A ladder of bounds on the lowest ¹A′, ³A′ and ³A″ levels of BeHe₂⁶⁺ (isosceles triangle with apex angle 120°, R = 1 bohr)

Two electrons move in the continuum around fixed nuclei: Be and He(2) are each a distance R from He(1), at an angle of 120°, where R = 1. In atomic units Ĥ = h₁ + h₂ + 1/r₁₂, with h = −∇²/2 − 4/r_Be − 2/r_He(1) − 2/r_He(2). Energies omit the nuclear repulsion, 4/1 + 8/1 + 8/1.732 ≈ 16.619. The point group is Cs, with Be at (0.66, 0, 0), He(1) at (−0.28, −0.33, 0) and He(2) at (−1.04, 0.33, 0). In each of the sectors ¹A′ (totally symmetric), ³A′ and ³A″ (transforming like z), the levels are E₀ ≤ E₁ ≤ …, with each multiplet counted once. Enclose E₀.

Bounds are rounded outwards (lower ones and ρ down, upper ones up). Percentage gaps come from the printed numbers.

The simplest bound unites the centres. With the hydrogen-like g_A = −∇²/2 − 8/r_A, h = (1/2)g_Be + (1/4)g_He(1) + (1/4)g_He(2), so dropping the repulsion and filling each g's shells gives at least −64 for singlets (1s²) and −40 for triplets (1s 2s). The states of h below −1.52 are counted by the eigenvalues above 1 of its Birman–Schwinger kernel. Expanding that in 1950 Sturmians, with a bound on the rest, shows that eigenvalue number 30 is at most 0.986, so there are only 29: 19×a′ + 10×a″. Gaussian orbitals |i⟩ approximate those, and 5×a′ + 2×a″ more allow for correlation. Bounds on their residuals prove h ≥ Σ eᵢ|i⟩⟨i| − 1.52(1 − P), where P projects on all 36. These are the main ones used below, with their radius about the centre of charge, their mean inverse distance from each kind of centre (which shows where they sit) and their e:

orbital | √⟨r²⟩ | ⟨1/r_Be⟩ | ⟨1/r_He(1)⟩ | ⟨1/r_He(2)⟩ | e
1a′ | 0.749 | 3.91 | 1.09 | 0.60 | −11.277
2a′ | 0.833 | 1.13 | 2.14 | 1.31 | −7.501
3a′ | 1.15 | 0.87 | 1.32 | 1.66 | −5.511
1a″ | 1.14 | 1.09 | 0.98 | 0.67 | −4.849
4a′ | 1.2 | 1.09 | 0.93 | 1.02 | −4.598
5a′ | 1.6 | 1.11 | 0.68 | 0.51 | −4.051
2a″ | 1.5 | 0.78 | 0.78 | 0.78 | −3.408
3a″ | 1.8 | 0.64 | 0.68 | 0.56 | −2.902
4a″ | 2.3 | 0.58 | 0.56 | 0.44 | −2.542

¹A′ has 24·25/2 (a′⊗a′) + 12·13/2 (a″⊗a″) = 378 configurations. ³A′ has 24·23/2 (a′⊗a′) + 12·11/2 (a″⊗a″) = 342 configurations. ³A″ has 24·12 (a′⊗a″) = 288 configurations. Without repulsion a configuration has its bare energy, the sum of its e. A state with an electron outside P is only known to lie above −11.277 − 1.52 = −12.797, a ceiling on every bound from these orbitals. Bazley's projection restores part of the repulsion: by Cauchy–Schwarz, 1/r₁₂ is at least the operator that is (Q r₁₂ Q)⁻¹ on a set Q of configurations and 0 elsewhere, so that replacement lowers every level.

Alone in Q, a configuration is lifted by 1/⟨r₁₂⟩, which is less than its true ⟨1/r₁₂⟩, while the others stay at their bare energies. The lowest few are:

sector | configuration | bare | ⟨r₁₂⟩ | bare + 1/⟨r₁₂⟩ | ⟨1/r₁₂⟩
¹A′ | (1a′)² | −11.277 − 11.277 = −22.554 | 0.5659 | −20.79 | 2.44
¹A′ | 1a′ 2a′ | −11.277 − 7.501 = −18.778 | 1.158 | −17.91 | 1.17
¹A′ | 1a′ 3a′ | −11.277 − 5.511 = −16.788 | 1.440 | −16.09 | 0.912
¹A′ | 1a′ 4a′ | −11.277 − 4.598 = −15.875 | 1.249 | −15.07 | 1.13
³A′ | 1a′ 2a′ | −11.277 − 7.501 = −18.778 | 1.257 | −17.98 | 0.909
³A′ | 1a′ 3a′ | −11.277 − 5.511 = −16.788 | 1.484 | −16.11 | 0.801
³A′ | 1a′ 4a′ | −11.277 − 4.598 = −15.875 | 1.321 | −15.12 | 0.947
³A′ | 1a′ 5a′ | −11.277 − 4.051 = −15.328 | 1.375 | −14.60 | 0.853
³A″ | 1a′ 1a″ | −11.277 − 4.849 = −16.126 | 1.209 | −15.30 | 0.980
³A″ | 1a′ 2a″ | −11.277 − 3.408 = −14.685 | 1.671 | −14.09 | 0.732
³A″ | 1a′ 3a″ | −11.277 − 2.902 = −14.179 | 1.791 | −13.62 | 0.643
³A″ | 1a′ 4a″ | −11.277 − 2.542 = −13.819 | 2.213 | −13.37 | 0.557

With Q made of all configurations of the lowest orbitals (25 s in all), each sector's first two levels are bounded as follows:

orbitals | size of Q in ¹A′ | E₀ ≥ | E₁ ≥ | size of Q in ³A′ | E₀ ≥ | E₁ ≥ | size of Q in ³A″ | E₀ ≥ | E₁ ≥
1 | 1 | −20.787 | −18.778 | 0 | −18.778 | −16.788 | 0 | −16.126 | −14.685
2 | 3 | −20.744 | −17.860 | 1 | −17.983 | −16.788 | 0 | −16.126 | −14.685
3 | 6 | −20.737 | −17.833 | 3 | −17.967 | −16.088 | 0 | −16.126 | −14.685
4 | 7 | −20.734 | −17.832 | 3 | −17.967 | −16.088 | 3 | −15.299 | −14.685
6 | 16 | −20.687 | −17.803 | 10 | −17.949 | −16.080 | 5 | −15.292 | −14.685
9 | 31 | −20.678 | −17.792 | 22 | −17.940 | −16.070 | 14 | −15.277 | −14.179
13 | 55 | −20.676 | −17.791 | 42 | −17.939 | −16.059 | 36 | −15.258 | −14.054
29 | 245 | −20.656 | −17.778 | 216 | −17.932 | −16.048 | 190 | −15.247 | −14.027
32 | 308 | −20.610 | −17.755 | 276 | −17.918 | −16.033 | 220 | −15.245 | −14.026
36 | 378 | −20.497 | −17.732 | 342 | −17.913 | −16.023 | 288 | −15.216 | −13.998

For a normalized ψ of K symmetrized correlated Gaussians, λ = ⟨Ĥ⟩ is an upper bound and r = (Ĥ − λ)ψ is the residual. If λ < ρ ≤ E₁, then (Ĥ − E₀)(Ĥ − ρ) ≥ 0, which gives Temple's E₀ ≥ λ − ‖r‖²/(ρ − λ). Even with half its kinetic energy, h is certified to stay above −22. So with T the electrons' kinetic energy and any s > 0, Ĥ + c ≥ (T + s)/2 for c = 44 + s/2. Dividing the product by Ĥ + c discounts the residual's short wavelengths, and gives the weighted bound E₀ ≥ λ − μ(ρ + c)/(ρ − λ) for a certified μ ≥ 2⟨r|(T + s)⁻¹|r⟩. Both norms are rounded up far enough to cover the rounding of λ.

¹A′ has ρ = −17.732, s = 10 and c = 49:

K | λ | ‖r‖² | μ | Temple's bound | weighted bound | seconds
4 | −20.049 | 83.5 | 0.343 | −56.1 | −24.678 | 0.2
8 | −20.191 | 45.3 | 0.0912 | −38.7 | −21.351 | 0.3
16 | −20.229 | 26.8 | 0.0221 | −31.0 | −20.506 | 0.5
32 | −20.2388 | 12.6 | 0.00350 | −25.27 | −20.2825 | 0.9
64 | −20.24017 | 6.05 | 0.000436 | −22.66 | −20.24561 | 2.6
128 | −20.240325 | 2.41 | 4.47×10⁻⁵ | −21.202 | −20.240883 | 8.0
256 | −20.2403403 | 1.11 | 5.67×10⁻⁶ | −20.683 | −20.2404110 | 32

In the last row ρ − λ = 2.5083403, so the weighted bound subtracts 5.67×10⁻⁶·31.268/2.5083403 ≤ 0.0000707.

³A′ has ρ = −16.023, s = 10 and c = 49:

K | λ | ‖r‖² | μ | Temple's bound | weighted bound | seconds
4 | −17.552 | 60.2 | 0.341 | −57.0 | −24.907 | 0.06
8 | −17.737 | 41.3 | 0.161 | −41.9 | −20.835 | 0.1
16 | −17.812 | 26.5 | 0.0486 | −32.7 | −18.708 | 0.3
32 | −17.832 | 15.2 | 0.0104 | −26.24 | −18.022 | 0.8
64 | −17.8368 | 5.79 | 0.00128 | −21.03 | −17.8601 | 1.9
128 | −17.83729 | 2.45 | 0.000144 | −19.19 | −17.83991 | 6.7
256 | −17.837342 | 0.980 | 1.71×10⁻⁵ | −18.378 | −17.837653 | 29

In the last row ρ − λ = 1.814342, so the weighted bound subtracts 1.71×10⁻⁵·32.977/1.814342 ≤ 0.000311.

³A″ has ρ = −13.998, s = 10 and c = 49:

K | λ | ‖r‖² | μ | Temple's bound | weighted bound | seconds
4 | −15.008 | 50.7 | 0.203 | −65.3 | −22.044 | 0.09
8 | −15.112 | 32.0 | 0.0768 | −43.9 | −17.526 | 0.2
16 | −15.151 | 18.2 | 0.0197 | −31.0 | −15.750 | 0.6
32 | −15.160 | 9.16 | 0.00399 | −23.05 | −15.281 | 1.4
64 | −15.1618 | 3.97 | 0.000878 | −18.58 | −15.1883 | 3.7
128 | −15.16222 | 1.77 | 0.000164 | −16.69 | −15.16716 | 12
256 | −15.16227 | 1.34 | 4.53×10⁻⁵ | −16.32 | −15.16364 | 39

In the last row ρ − λ = 1.16427, so the weighted bound subtracts 4.53×10⁻⁵·35.002/1.16427 ≤ 0.00137.

Here are the lower bounds together. In brackets is each one's gap to the best upper bound, relative to the ionization energy (the ion's ground energy, from a separate trial function, less this level's upper bound: −11.241 + 20.240 = 8.999 for ¹A′, −11.241 + 17.837 = 6.596 for ³A′, −11.241 + 15.162 = 3.921 for ³A″).

method | ¹A′ | ³A′ | ³A″
united centres | −64 (486%) | −40 (336%) | −40 (633%)
bare | −22.554 (26%) | −18.778 (14%) | −16.126 (25%)
Bazley, one configuration | −20.787 (6.1%) | −17.983 (2.2%) | −15.300 (3.5%)
Bazley, 36 orbitals | −20.497 (2.9%) | −17.913 (1.1%) | −15.216 (1.4%)
Temple | −20.683 (4.9%) | −18.378 (8.2%) | −16.32 (30%)
weighted | −20.2404110 (0.00079%) | −17.837653 (0.0047%) | −15.16364 (0.035%)
E₀ ∈ | [−20.2404110, −20.2403403] | [−17.837653, −17.837342] | [−15.16364, −15.16227]

³A′ − ¹A′ is in [2.4026873, 2.4030690], and the first row whose bound on ³A′ proves that order is "bare". ³A″ − ¹A′ is in [5.0767003, 5.0781410], and the first row whose bound on ³A″ proves that order is "bare". Adding at least 16.618 for the centres puts ¹A′ above −3.623, at least 9.974 above separated ground-state Be²⁺ + He²⁺ + He²⁺ (at most −(4 − 5/16)² ≤ −13.597, by a screened 1s² trial function). Adding at least 16.618 for the centres puts ³A′ above −1.220, at least 8.780 above separated ground-state Be³⁺ + He⁺ + He²⁺ (−8 − 2 = −10). The lowest triplet is ³A′, as the same methods give ³A″ ≥ −15.16364. The last trial functions have these means, which are not bounds (Σ runs over the electrons, and equivalent centres are averaged):

state | kinetic energy | r₁₂ | 1/r₁₂ | Σ1/r_Be | Σ1/r_He(1) | Σ1/r_He(2)
¹A′ | 12.968 | 0.668 | 2.056 | 7.032 | 2.319 | 1.248
³A′ | 11.355 | 1.33 | 0.853 | 4.945 | 3.106 | 2.026
³A″ | 9.930 | 1.35 | 0.874 | 4.816 | 2.047 | 1.304